Freezing one spin at a time: a lower bound for a 2×5 ladder in the Hubbard model

The 10 sites have one orbital each, and the 13 bonds are 1–2–3–4–5, 6–7–8–9–10, 1–6, 2–7, 3–8, 4–9 and 5–10. The Hamiltonian is H = −t Σ hᵢⱼ + U Σ nᵢ↑nᵢ↓, where hᵢⱼ = Σσ (c†ᵢσ cⱼσ + h.c.) hops along a bond. Here t = 1 and U = 6, so energies are in units of t.

We bound E₀, the lowest energy of this finite lattice model with eight electrons, from below using only 10×10 matrices.

Bounds are rounded outwards (lower ones down, upper ones up), unless marked “about”. Gaps and percentages come from the printed numbers.

The one-electron levels are ±2.732, ±2, ±1, ±0.732 and 0 (twice), so eight free electrons close a shell below a gap of 0.732. Minimizing the one-body part and the interaction separately gives about −12.93. From above, the best determinant found, which breaks spin symmetry with |n↑ − n↓| up to 0.87, gives −5.836 and a Lanczos vector of spin 0 over 44,100 determinants gives E₀ ≤ −7.492, a correlation energy of 1.656.

Every multiplet has a state with four electrons of each spin. Write H = H↑ + H↓, where H↑ has the up spins' one-body terms and half of the interaction. The down electrons don't move in H↑ (a Falicov–Kimball model), so its minimum is found by freezing them on four sites, raising those by 3, and filling the lowest four levels. H↓ has the same minimum. There are 210 patterns, in 60 symmetry classes, and all were bounded in interval arithmetic in <0.01 s. These are the lowest eight and the highest two. A bond is cut if just one of its ends holds a frozen electron.

frozen on | equivalent patterns | bonds cut | moving electrons there | energy ≥
{1, 4, 5, 6} | 4 | 5 | 0.26 | −4.2581
{1, 5, 6, 10} | 1 | 4 | 0.24 | −4.1932
{1, 5, 6, 7} | 4 | 5 | 0.27 | −4.1827
{1, 5, 6, 9} | 4 | 7 | 0.32 | −4.1759
{1, 3, 5, 6} | 4 | 7 | 0.27 | −4.1684
{1, 4, 6, 9} | 2 | 6 | 0.31 | −4.1663
{1, 4, 5, 7} | 4 | 8 | 0.33 | −4.1355
{1, 2, 4, 6} | 4 | 6 | 0.29 | −4.1271
{2, 3, 6, 8} | 4 | 7 | 0.40 | −3.7427
{2, 5, 7, 8} | 4 | 7 | 0.28 | −3.6931

With {1, 4, 5, 6} frozen, the filled levels are −2.393, −1.350, −0.302 and −0.214, and the next is 0.907. Before rounding, the filled levels add up to the table's first energy, so E₀ ≥ 2×(−4.2581) = −8.5162. That closes 81% of the distance from −12.93 to the upper bound and leaves 62% of the correlation energy.

Nothing yet makes the frozen and the moving electrons share one density, as the two spins do at Sᶻ = 0 in any multiplet. Adding Σ wᵢ(nᵢ↑ − nᵢ↓) to H↑ and subtracting it from H↓ leaves H unchanged, and keeps the halves mirror images. A moving electron now pays wᵢ and a frozen one −wᵢ. The table gives mean densities per spin and site for the pattern above, each rounded on its own, and tuned values of w, with w₁ = 0.

equivalent sites | frozen | moving | trial state | w
1, 5, 6, 10 | 3/4 | 0.21 | 0.42 | 0
2, 4, 7, 9 | 1/4 | 0.47 | 0.38 | 0.04
3, 8 | 0 | 0.66 | 0.40 | 0.09

lowest patterns now | bonds cut | filled levels' sum ≥ | Σw over the pattern | energy ≥
{3, 4, 5, 7} | 7 | −3.9478 | 0.17 | −4.1178
{1, 4, 5, 6} | 5 | −4.0664 | 0.04 | −4.1064
{1, 3, 5, 6} | 7 | −4.0098 | 0.09 | −4.0998
{1, 3, 6, 7} | 6 | −3.9682 | 0.13 | −4.0982
{1, 2, 3, 6} | 4 | −3.9676 | 0.13 | −4.0976
{1, 2, 3, 5} | 6 | −3.9669 | 0.13 | −4.0969

So E₀ ≥ 2×(−4.1178) = −8.2356, and the gap shrinks by 27%, to 45% of the correlation energy. For other U and electron numbers N the same steps give:

U | N | a lowest pattern at w = 0 | bonds cut | E₀ ≥ | with tuned w | E₀ ≤ (determinant)
−4 | 8 | {2, 5, 6, 8} | 10 | −22.820 | −22.799 | −20.877
0.5 | 8 | {2, 5, 6, 9} | 10 | −12.233 | −12.172 | −12.117
2 | 8 | {2, 5, 6, 9} | 10 | −10.634 | −10.448 | −9.694
4 | 8 | {1, 4, 5, 6} | 5 | −9.220 | −9.030 | −7.242
8 | 8 | {1, 4, 5, 6} | 5 | −8.101 | −7.781 | −5.125
16 | 8 | {1, 5, 6, 10} | 4 | −7.437 | −7.058 | −4.732
6 | 2 | {1} | 2 | −5.363 | −5.149 | −4.867
6 | 4 | {1, 6} | 2 | −8.744 | −8.382 | −7.156
6 | 6 | {1, 5, 8} | 7 | −9.487 | −9.384 | −7.241
6 | 10 | {1, 3, 5, 7, 9} | 13 | −6.178 | −6.178 | −4.016
6 | 12 | {2, 3, 4, 5, 7, 8} | 5 | 3.483 | 3.764 | 6.164
6 | 14 | {1, 2, 4, 5, 7, 8, 9} | 7 | 14.513 | 14.616 | 16.759